Casimir bounds for Fe₇ as a triangulated polyhedron with 7 vertices

All 7 sites are Fe³⁺ (s = 5/2). H = Σ J Sᵢ·Sⱼ over 15 bonds (model values, cm⁻¹):
J = 30 on 1–2, 1–3, 1–7, 2–3, 2–6, 2–7, 3–4, 3–6, 3–7, 4–5, 4–6, 4–7, 5–6, 5–7, 6–7
Bound E₀, the lowest of its 279,936 energies, by splitting H into solvable pieces.

Bounds are rounded outwards (lower ones down, upper ones up). Gaps, the slack and its shares come from the printed numbers.

If H is a sum of pieces, E₀ is at least the sum of their lowest eigenvalues. S(A) sums the spins on the sites A, so S(A)² = Σ s(s+1) + 2Σ Sᵢ·Sⱼ. Two such spins of sizes a and b, coupled to c (written a ⊗ b → c), have S(A)·S(B) = [c(c+1) − a(a+1) − b(b+1)]/2. Images are under (1 5)(2 4)(3 6).

Minimizing each bond, E₀ ≥ −15×30×(5/2)×(5/2 + 1) = −3937.5. That would need S₇·S(1…6) = −6×8.75 = −52.5, below its minimum −40.

A star is a site with some of its neighbours. A linear program shares the couplings among stars:
  15 S₇·S(1…6) ≥ −15×(5/2)×(15 + 1) = −600
  15 S₃·S(1,2,4,6,7) ≥ −15×(5/2)×(25/2 + 1) = −506.25; likewise S₆·S(2,3,4,5,7)
  15 S₂·S(1,3,6,7) ≥ −15×(5/2)×(10 + 1) = −412.5; likewise S₄·S(3,5,6,7)
  15 S₁·S(2,3,7) ≥ −15×(5/2)×(15/2 + 1) = −318.75; likewise S₅·S(4,6,7)
Pairs in several pieces get their full J: 2×15 = 30 on 1–2, 1–3, 1–7, 2–3, 2–6, 2–7, 3–6, 3–7 (and pairs equivalent by symmetry). So E₀ ≥ −600 − 2×506.25 − 2×412.5 − 2×318.75 = −3075. No weights do better: ⟨Sᵢ·Sⱼ⟩ = −6.875 on 1–2, 2–3, 4–5, 4–6; −8.125 on 1–3, 5–6; −6.25 on 1–7, 2–6, 3–4, 3–6, 3–7, 5–7, 6–7; −7.5 on 2–7, 4–7 obeys all such inequalities at this energy. But it makes S(1,2,3,7)² = 35 + 2×(−2×6.875 − 8.125 − 2×6.25 − 7.5) = −48.75, below its minimum 0.

Adding triangles and tetrahedra:
  15 S(1,2,3,7)² ≥ 0; likewise S(4,5,6,7)²
  15 S₃·S(4,6) ≥ −15×(5/2)×(5 + 1) = −225; likewise S₆·S(2,3)
  15 S₂·S₆ ≥ −15×(5/2)×(5/2 + 1) = −131.25; likewise S₃·S₄
Pairs in several pieces get their full J: 2×15 = 30 on 2–6, 3–6 (and pairs equivalent by symmetry). Subtract the squares' s(s+1) terms, 120×8.75 = 1050. So E₀ ≥ −2×225 − 2×131.25 − 1050 = −1762.5. Bicliques such as S(3,7)·S(1,2,4,6) gain nothing.

S(A)², S(B)² and S(A)·S(B) commute, so mixed pieces are solvable too, bonded or not:
  10 S₃·S(1,2,4,6,7) + 2.3 S(1,2,4,6,7)² is least at 5/2 ⊗ 9/2 → 2: 10×(−13.75) + 2.3×24.75 = −80.575 [2 images]
  8.8 S₂·S(1,3,6,7) + 2.5 S(1,3,6,7)² is least at 5/2 ⊗ 4 → 3/2: 8.8×(−12.5) + 2.5×20 = −60 [2 images]
  15 S₁·S(2,3,7) + 4.2 S(2,3,7)² is least at 5/2 ⊗ 7/2 → 1: 15×(−11.25) + 4.2×15.75 = −102.6 [2 images]
  1.6 S(1,6)·S(2,7) − 0.2 S(1,6)² + 1.8 S(2,7)² is least at 5 ⊗ 2 → 3: 1.6×(−12) − 0.2×30 + 1.8×6 = −14.4 [2 images]
  −4.6 S₁·S(4,6) + 1.4 S(4,6)² is least at 5/2 ⊗ 4 → 13/2: −4.6×10 + 1.4×20 = −18 [2 images]
  −4.6 S₂·S(3,4) + 2.5 S(3,4)² is least at 5/2 ⊗ 2 → 9/2: −4.6×5 + 2.5×6 = −8 [2 images]
  −4.6 S₃·S(5,7) + 1.9 S(5,7)² is least at 5/2 ⊗ 3 → 11/2: −4.6×7.5 + 1.9×12 = −11.7 [2 images]
Pairs in several pieces get their full J: 15 + 8.8 + 4.6 + 1.6 = 30 on 1–2; 15 + 10 + 5 = 30 on 1–3; 4.6 − 4.6 = 0 on 1–4; 5 + 4.6 − 0.4 − 2×4.6 = 0 on 1–6; 15 + 5 + 4.6 + 3.8 + 1.6 = 30 on 1–7; 10 + 8.8 + 8.4 + 4.6 + 2.8 − 4.6 = 30 on 2–3; 2×4.6 − 2×4.6 = 0 on 2–4; 10 + 8.8 + 5 + 4.6 + 1.6 = 30 on 2–6; 8.8 + 8.4 + 2×4.6 + 3.6 = 30 on 2–7; 2×10 + 2×5 = 30 on 3–6; 10 + 8.4 + 2×5 + 4.6 + 1.6 − 4.6 = 30 on 3–7 (and pairs equivalent by symmetry). Subtract the squares' s(s+1) terms, 97.8×8.75 = 855.75. So E₀ ≥ −2×80.575 − 2×60 − 2×102.6 − 2×14.4 − 2×18 − 2×8 − 2×11.7 − 855.75 = −1446.3.

Any state's mean energy bounds E₀ from above. A collinear state with 2, 3, 5 down frustrates 1–7, 2–3, 4–6, 4–7, 6–7 and gives −10×187.5 + 5×187.5 = −937.5. In a coupled state Sᵢ acts as gᵢS(A) (projection theorem), with g = 1 at first. Joining A to B adds the energy K times the product S(A)·S(B), where K = Σ J gᵢgⱼ over the bonds between them:
  Align S(1,6) to 5: g = 1/2.
  Align S(3,5) to 5: g = 1/2.
  S(3,5) with S₄, 5 ⊗ 5/2 → 5/2: product (8.75 − 30 − 8.75)/2 = −15, K = 2×30×(1/2) = 30, energy −450; g scales by (30 − 15)/8.75 = 12/7 and −5/7.
  S₂ with S(3,4,5), 5/2 ⊗ 5/2 → 5: product (30 − 8.75 − 8.75)/2 = 6.25, K = 30×(6/7) = 180/7, energy 1125/7; g scales by 1/2 and 1/2.
  S(1,6) with S(2,3,4,5), 5 ⊗ 5 → 3: product (12 − 30 − 30)/2 = −24, K = 2×30×(1/2)×(1/2) + 3×30×(3/7)×(1/2) + 30×(−5/14)×(1/2) = 405/14, energy −4860/7; g scales by 1/2 and 1/2.
  S(1…6) with S₇, 3 ⊗ 5/2 → 1/2: product (0.75 − 12 − 8.75)/2 = −10, K = 3×30×(1/4) + 2×30×(3/14) + 30×(−5/28) = 30, energy −300.
So E₀ ≤ −450 + 1125/7 − 4860/7 − 300 = −8985/7, with S = 1/2.

method | certified E₀ | relative gap to −1367.1
15 bonds | ≥ −3937.5 | 188%
+ 139 stars | ≥ −3075.0 | 125%
+ 17 triangles and tetrahedra | ≥ −1762.5 | 29%
+ 41 bicliques | ≥ −1762.5 | 29%
14 pieces as above | ≥ −1446.3 | 5.8%
best mixed pieces found (0.1 s) | ≥ −1433.1 | 4.8%
SDP, ⟨O†O⟩ ≥ 0 for O linear in the spins (12 moments, <0.1 s) | ≥ −1586.9 | 16%
SDP, O quadratic (135 moments, <0.1 s) | ≥ −1382.0 | 1.1%
collinear | ≤ −937.5 | 31%
coupled | ≤ −1283.5 | 6.1%
matrix-product state (54 multiplets kept, S = 1/2, 1 s) | ≤ −1367.1 | 0

Uncertified ⟨Sᵢ·Sⱼ⟩, averaged over images, in the matrix-product state (coupled state in brackets): −4.06 (−6.75) on 1–2, −7.02 (−5.14) on 1–3, −1.71 (−2.32) on 1–7, 2.32 (4.82) on 2–3, −6.37 (−6.75) on 2–6, −5.17 (−0.36) on 2–7, −5.30 (−5.14) on 3–6, 1.87 (−2.32) on 3–7. The last split's slack, −1367.1 + 1446.3 = 79.2, divides among its pieces by how far their means in that state (from unrounded correlations) exceed their minima:
piece | mean | minimum | share with images
15 S₁·S(2,3,7) + 4.2 S(2,3,7)² | −89.8 | −102.6 | 32%
8.8 S₂·S(1,3,6,7) + 2.5 S(1,3,6,7)² | −53.9 | −60 | 15%
1.6 S(1,6)·S(2,7) − 0.2 S(1,6)² + 1.8 S(2,7)² | −9.2 | −14.4 | 13%
−4.6 S₃·S(5,7) + 1.9 S(5,7)² | −6.6 | −11.7 | 13%
−4.6 S₂·S(3,4) + 2.5 S(3,4)² | −3.1 | −8 | 12%
−4.6 S₁·S(4,6) + 1.4 S(4,6)² | −15.0 | −18 | 8%
10 S₃·S(1,2,4,6,7) + 2.3 S(1,2,4,6,7)² | −78.1 | −80.575 | 6%
Rounding makes the shares total 99%.